Three lower bounds compared for a well between two plateaus

(a) A particle on the line has H = −d²/dx² + V with V = 20 tanh⁴x + 9 tanh³x (ħ²/2m = 1). E₀ is its lowest energy. Bound E₀ by a solvable potential, by a factorization and by Temple's inequality.
(b) As in (a), with V = 36 tanh⁴x + 9 tanh³x.

Bounds are rounded outwards (lower ones down, upper ones up). Gaps, percentages and ratios of misses come from the rounded numbers as printed.

(a) Put t = tanh x ∈ (−1, 1), so that t′ = 1 − t² and V = 20t⁴ + 9t³, which tends to 11 on the left and 29 on the right.

The Rosen–Morse potential V₀ = 6t² + 4t/3 has levels eₙ = 6 − (2 − n)² − (4/9)/(2 − n)² while 2 − n > √6/3, and a continuum from 14/3. Since
  V − V₀ + 5/6 = 20t⁴ + 9t³ − 6t² − 4t/3 + 5/6 = (t + 11/20)²[20(t − 13/40)² + 11/80] + (149t/1200 + 733/4800) ≥ 0
min–max gives E₀ ≥ 17/9 − 5/6 = 19/18.

For real W(x), integrating ‖ψ′ + Wψ‖² by parts gives H = A†A + U, with A = d/dx + W and U = V + W′ − W². As A†A ≥ 0, E₀ ≥ inf U, and a number lies under U if the difference can be written with no negative term. With W = kt³ + bt + a, U = −k²t⁶ + (−2bk − 3k + 20)t⁴ + (9 − 2ak)t³ + (−b² − b + 3k)t² − 2abt + b − a², and inf U is largest near a = 0.294, b = 1.80 and k = 1.48. For W = 3t³/2 + 5t/3 + 1/4,
  W′ = −9t⁴/2 + 17t²/6 + 5/3 and W² = 9t⁶/4 + 5t⁴ + 3t³/4 + 25t²/9 + 5t/6 + 1/16
  U = −9t⁶/4 + 21t⁴/2 + 33t³/4 + t²/18 − 5t/6 + 77/48
  U − 3/2 = (t − 1/6)²[(t + 2/3)²[(t + 1)(9/2 − 9t/4) + 57/16] + (1/4)(t − 1/12)² + 781/156096] + (12769/156096)(t + 79/339)² ≥ 0
so E₀ ≥ 3/2 = 1.5.

Let E₁ be the bottom of the rest of the spectrum. The Rosen–Morse potential V₀ = 63t²/4 + 7t/2 has levels eₙ = 63/4 − (7/2 − n)² − (49/16)/(7/2 − n)² while 7/2 − n > √7/2, and a continuum from 49/4. Since
  V − V₀ + 23/6 = 20t⁴ + 9t³ − 63t²/4 − 7t/2 + 23/6 = 20(t² + 9t/40 − 5/12)² + (t + 1)(83/240 − 23t/240) + 11/720 ≥ 0
min–max gives E₁ ≥ 901/100 − 23/6 = 1553/300 > 5. If E₁ ≥ ρ, then (H − E₀)(H − ρ) ≥ 0, so a state of mean energy η < ρ and variance σ² gives Temple's bounds η − σ²/(ρ − η) ≤ E₀ ≤ η.

For ψ = φ = e^(−x/2) sech³x, (H − 11/4)ψ = (20t⁴ + 9t³ − 12t² − 3t)φ. Averaging over the normalized φ², (n + 6)⟨tⁿ⁺¹⟩ = n⟨tⁿ⁻¹⟩ − ⟨tⁿ⟩, so ⟨t⟩ = −1/6, ⟨t²⟩ = 1/6, ⟨t³⟩ = −1/16, ⟨t⁴⟩ = 1/16, ⟨t⁵⟩ = −1/32, ⟨t⁶⟩ = 1/32, ⟨t⁷⟩ = −7/384 and ⟨t⁸⟩ = 7/384. Then
  (ψ, (H − 11/4)ψ) = ⟨20t⁴ + 9t³ − 12t² − 3t⟩ = 5/4 − 9/16 − 2 + 1/2 = −13/16
  ‖(H − 11/4)ψ‖² = ⟨400t⁸ + 360t⁷ − 399t⁶ − 336t⁵ + 90t⁴ + 72t³ + 9t²⟩ = 175/24 − 105/16 − 399/32 + 21/2 + 45/8 − 9/2 + 3/2 = 133/96
so η = 11/4 − 13/16 = 31/16 and σ² = 133/96 − (13/16)² = 557/768. Thus E₀ ≥ 31/16 − (557/768)/(5 − 31/16) = 250/147 > 1.700.

So 1.700 ≤ E₀ ≤ 1.938, a gap of 12% of the zero-point energy (1.98). Numerically (uncertified) E₀ ≈ 1.8946. On the same scale the lower bounds 1.055, 1.500 and 1.700 miss it by 42%, 20% and 9.8%, and the upper by 2.2%. Here Temple's inequality comes 0.3946/0.1946 ≈ 2.0 times closer than the factorization.

(b) Put t = tanh x ∈ (−1, 1), so that t′ = 1 − t² and V = 36t⁴ + 9t³, which tends to 27 on the left and 45 on the right.

The Rosen–Morse potential V₀ = 165t²/16 + 11t/8 has levels eₙ = 165/16 − (11/4 − n)² − (121/256)/(11/4 − n)² while 11/4 − n > √11/4, and a continuum from 143/16. Since
  V − V₀ + 17/20 = 36t⁴ + 9t³ − 165t²/16 − 11t/8 + 17/20 = 36(t − 1/3)²(t + 11/24)² + t²/8 + 7/720 ≥ 0
min–max gives E₀ ≥ 43/16 − 17/20 = 147/80.

With W = kt³ + bt + a, U = −k²t⁶ + (−2bk − 3k + 36)t⁴ + (9 − 2ak)t³ + (−b² − b + 3k)t² − 2abt + b − a², and inf U is largest near a = 0.174, b = 2.60 and k = 2.54. For W = 5t³/2 + 5t/2 + 1/6,
  W′ = −15t⁴/2 + 5t² + 5/2 and W² = 25t⁶/4 + 25t⁴/2 + 5t³/6 + 25t²/4 + 5t/6 + 1/36
  U = −25t⁶/4 + 16t⁴ + 49t³/6 − 5t²/4 − 5t/6 + 89/36
  U − 23/10 = (t − 1/5)²[(t + 1/2)²[(t + 1)(10 − 25t/4) + 49/16] + (11t/30 + 2381/4800)] + (1/8)(t + 29/75)² + 23/7500 ≥ 0
so E₀ ≥ 23/10 = 2.3.

The Rosen–Morse potential V₀ = 20t² + 2t has levels eₙ = 20 − (4 − n)² − 1/(4 − n)² while 4 − n > 1, and a continuum from 18. Since
  V − V₀ + 17/5 = 36t⁴ + 9t³ − 20t² − 2t + 17/5 = 36(t² + t/8 − 3/10)² + (83/80)(t + 28/83)² + 87/2075 ≥ 0
min–max gives E₁ ≥ 98/9 − 17/5 = 337/45 > 22/3.

For ψ = φ = e^(−x/2) sech⁴x, (H − 15/4)ψ = (36t⁴ + 9t³ − 20t² − 4t)φ. Averaging over the normalized φ², (n + 8)⟨tⁿ⁺¹⟩ = n⟨tⁿ⁻¹⟩ − ⟨tⁿ⟩, so ⟨t⟩ = −1/8, ⟨t²⟩ = 1/8, ⟨t³⟩ = −3/80, ⟨t⁴⟩ = 3/80, ⟨t⁵⟩ = −1/64, ⟨t⁶⟩ = 1/64, ⟨t⁷⟩ = −1/128 and ⟨t⁸⟩ = 1/128. Then
  (ψ, (H − 15/4)ψ) = ⟨36t⁴ + 9t³ − 20t² − 4t⟩ = 27/20 − 27/80 − 5/2 + 1/2 = −79/80
  ‖(H − 15/4)ψ‖² = ⟨1296t⁸ + 648t⁷ − 1359t⁶ − 648t⁵ + 328t⁴ + 160t³ + 16t²⟩ = 81/8 − 81/16 − 1359/64 + 81/8 + 123/10 − 6 + 2 = 721/320
so η = 15/4 − 79/80 = 221/80 and σ² = 721/320 − (79/80)² = 8179/6400. Thus E₀ ≥ 221/80 − (8179/6400)/(22/3 − 221/80) = 10895/4388 > 2.482.

So 2.482 ≤ E₀ ≤ 2.763, a gap of 10% of the zero-point energy (2.72). Numerically (uncertified) E₀ ≈ 2.7007. On the same scale the lower bounds 1.837, 2.300 and 2.482 miss it by 32%, 15% and 8.0%, and the upper by 2.3%. Here Temple's inequality comes 0.4007/0.2187 ≈ 1.8 times closer than the factorization.